4 spin-polarized fermions with linear and harmonic forces in 3D

In the 3D continuum (ħ = 1), 4 spin-polarized fermions have H = Σ pᵢ²/2 + Σ (rᵢⱼ + rᵢⱼ²/10), with 6 pairs. Bound the lowest energy E at zero total momentum.

Final and intermediate bounds are rounded outwards (lower ones down, upper ones up), with their coefficients rounded in the safe direction. Gaps come from the printed numbers.

1. Hall and Post's identity. At zero total momentum Σ pᵢ² = Σ (pᵢ − pⱼ)²/4, so H is 1/2 of a sum over pairs of h = −∇² + 2r + r²/5. All 6 pairs are odd in r.

2. A Coulomb envelope. Positive powers of r are convex in 1/r, so they lie above their tangents, and −∇² − g/r ≥ −g²/(2ℓ + 2)² at angular momentum ℓ.
Touching at r = 1.46, h ≥ −∇² + 7.11896 − 5.5080544/r ≥ 7.11896 − 5.5080544²/16 ≥ 5.2227 for odd pairs.
So E ≥ 3·5.2227 ≥ 15.668.

3. Local energies. If φu > 0 and Q = r(h − ε)(φu)/φ ≥ 0, then h ≥ ε at that angular momentum, by Barta's inequality. The polynomial u is the series solution of Q = 0, cut off and rounded down.
Odd pairs are lowest at ℓ = 1.
ε = 5.75, φ = r·exp(−1.3r − 0.17r²): Q = −ru″ − (4 − 2.6r − 0.68r²)u′ + (5.2 − 5.74r + 1.116r² + 0.0844r³)u.
Then u = 1 + 1.3r gives Q ≥ 4.4r − 5.47r² + 1.53r³ + 0.109r⁴ ≥ r(r − 1.536)²(1.8648 + 0.109r), term by term.
ε = 5.84, φ = r·exp(−1.6r − 0.17r²): Q = −ru″ − (4 − 3.2r − 0.68r²)u′ + (6.4 − 6.7r + 0.912r² + 0.0844r³)u.
Then u = 1 + 1.6r + 0.86r² gives Q ≥ 0.06r + 2.28r² − 3.05r³ + 0.919r⁴ + 0.0725r⁵ ≥ r²(r − 1.421)²(1.1250 + 0.0725r), term by term.
ε = 5.91, φ = r·exp(−1.9r − 0.17r²): Q = −ru″ − (4 − 3.8r − 0.68r²)u′ + (7.6 − 7.82r + 0.708r² + 0.0844r³)u.
Then u = 1 + 1.9r + 1.384r² + 0.4543r³ gives Q ≥ 0.0014r² + 1.1206r³ − 1.4857r⁴ + 0.43845r⁵ + 0.038342r⁶ ≥ r³(r − 1.428)²(0.54795 + 0.038342r), term by term.
ε = 5.940, φ = r·exp(−2.2r − 0.17r²): Q = −ru″ − (4 − 4.4r − 0.68r²)u′ + (8.8 − 9.08r + 0.504r² + 0.0844r³)u.
Then u = 1 + 2.2r + 1.99r² + 0.947r³ + 0.238r⁴ gives Q ≥ 0.06r + 0.002r² + 0.0004r³ + 0.8049r⁴ − 0.8685r⁵ + 0.1998r⁶ + 0.02008r⁷ ≥ r⁴(r − 1.725)²(0.26907 + 0.02008r), term by term.
The first polynomial gives E ≥ 3·5.75 = 17.25, and the last E ≥ 3·5.940 = 17.82.

4. A trial state. Fill the unit oscillator's orbitals, labelled by Cartesian quanta: (0,0,0) (1,0,0) (0,1,0) (0,0,1) for all spins parallel. The pair distribution follows from the form factors ⟨a|e^(ik·r)|b⟩, quoted without e^(−x/2), where x = k²/2. Each mode contributes the Laguerre polynomial Lₙ(y) on the diagonal, and the squared modulus (m!/n!)y^(n−m)[Lₘ^(n−m)(y)]² between m < n quanta, with y half the square of that component of k. The squared form factors between different orbitals average to x/3 for (0,0,0)(1,0,0), (0,0,0)(0,1,0), (0,0,0)(0,0,1); x²/15 for (1,0,0)(0,1,0), (1,0,0)(0,0,1), (0,1,0)(0,0,1).
Averaged over directions, the square of the diagonal form factors' sum is 16 − 8x + x².
Exchange removes the sum of all squared moduli, 4 + x².
Halving the rest, Σ⟨e^(ik·rᵢⱼ)⟩ = (6 − 4x)e^(−x). By Fourier transformation, xʲe^(−x) adds to ⟨rˢ⟩ the Gaussian's value times (−s/2)(1 − s/2)…(j − 1 − s/2).
In Σ⟨rᵢⱼ⟩ the powers of x count as 1, −1/2 times 2√(2/π), which gives (6 + 2)·2√(2/π) ≤ 12.767.
In Σ⟨rᵢⱼ²⟩ the powers of x count as 1, −1 times 3, which gives (6 + 4)·3 = 30.
No particle can lose a quantum, so the centre of mass is in its ground state, and the relative motion has the oscillator energy 3 + 9/2 = 15/2, half of it kinetic.

5. The upper bound. Stretching that state by t gives ⟨H⟩ ≤ 15/(4t²) + 12.767t + 3t². At t = 0.76, E ≤ 17.929.

Result: 17.82 ≤ E ≤ 17.929. Relative to the trial state's kinetic energy, (15/4)/0.76² ≈ 6.49, the gaps are 34.8% (Coulomb envelope), 10.5% (first polynomial) and 1.7% (last polynomial). The pair's numerical solution, which guided each ε, would give 17.907 (uncertified).

Second case. 4 spin-polarized fermions have H = Σ pᵢ²/2 + Σ (rᵢⱼ + rᵢⱼ²), with 6 pairs.

1. Hall and Post's identity. At zero total momentum Σ pᵢ² = Σ (pᵢ − pⱼ)²/4, so H is 1/2 of a sum over pairs of h = −∇² + 2r + 2r². All 6 pairs are odd in r.

2. A Coulomb envelope.
Touching at r = 1.1, h ≥ −∇² + 11.66 − 7.744/r ≥ 11.66 − 7.744²/16 ≥ 7.9119 for odd pairs.
So E ≥ 3·7.9119 ≥ 23.735.

3. Local energies.
Odd pairs are lowest at ℓ = 1.
ε = 9.27, φ = r·exp(−1.1r − 0.56r²): Q = −ru″ − (4 − 2.2r − 2.24r²)u′ + (4.4 − 4.88r − 0.464r² + 0.7456r³)u.
Then u = 1 + 1.1r gives Q ≥ 2.38r − 3.37r² + 0.235r³ + 0.820r⁴ ≥ r(r − 1.08)²(2.006 + 0.820r), term by term.
ε = 9.40, φ = r·exp(−1.5r − 0.56r²): Q = −ru″ − (4 − 3r − 2.24r²)u′ + (6 − 6.05r − 1.36r² + 0.7456r³)u.
Then u = 1 + 1.5r + 0.745r² gives Q ≥ 1.865r² − 2.465r³ + 0.1052r⁴ + 0.5554r⁵ ≥ r²(r − 1.155)²(1.3881 + 0.5554r), term by term.
ε = 9.44, φ = r·exp(−1.8r − 0.56r²): Q = −ru″ − (4 − 3.6r − 2.24r²)u′ + (7.2 − 7.08r − 2.032r² + 0.7456r³)u.
Then u = 1 + 1.8r + 1.236r² + 0.3919r³ gives Q ≥ 0.0002r² + 0.9286r³ − 1.3106r⁴ + 0.12522r⁵ + 0.29220r⁶ ≥ r³(r − 1.09)²(0.7622 + 0.29220r), term by term.
ε = 9.488, φ = r·exp(−2.6r − 0.56r²): Q = −ru″ − (4 − 5.2r − 2.24r²)u′ + (10.4 − 10.648r − 3.824r² + 0.7456r³)u.
Then u = 1 + 2.6r + 2.991r² + 2.029r³ + 0.8967r⁴ + 0.2627r⁵ + 0.04666r⁶ gives Q ≥ 0.002r + 0.006r² + 0.001112r³ + 0.000104r⁴ + 0.000204r⁵ + 0.16990r⁶ − 0.20572r⁷ + 0.017441r⁸ + 0.034789r⁹ ≥ r⁶(r − 1.25)²(0.1044 + 0.034789r), term by term.
The first polynomial gives E ≥ 3·9.27 = 27.81, and the last E ≥ 3·9.488 = 28.464.

4. A trial state. As in the last case.

5. The upper bound. Stretching that state by t gives ⟨H⟩ ≤ 15/(4t²) + 12.767t + 30t². At t = 0.55, E ≤ 28.494.

Result: 28.464 ≤ E ≤ 28.494. Relative to the trial state's kinetic energy, (15/4)/0.55² ≈ 12.4, the gaps are 38.4% (Coulomb envelope), 5.5% (first polynomial) and 0.24% (last polynomial). The pair's numerical solution would give 28.487 (uncertified).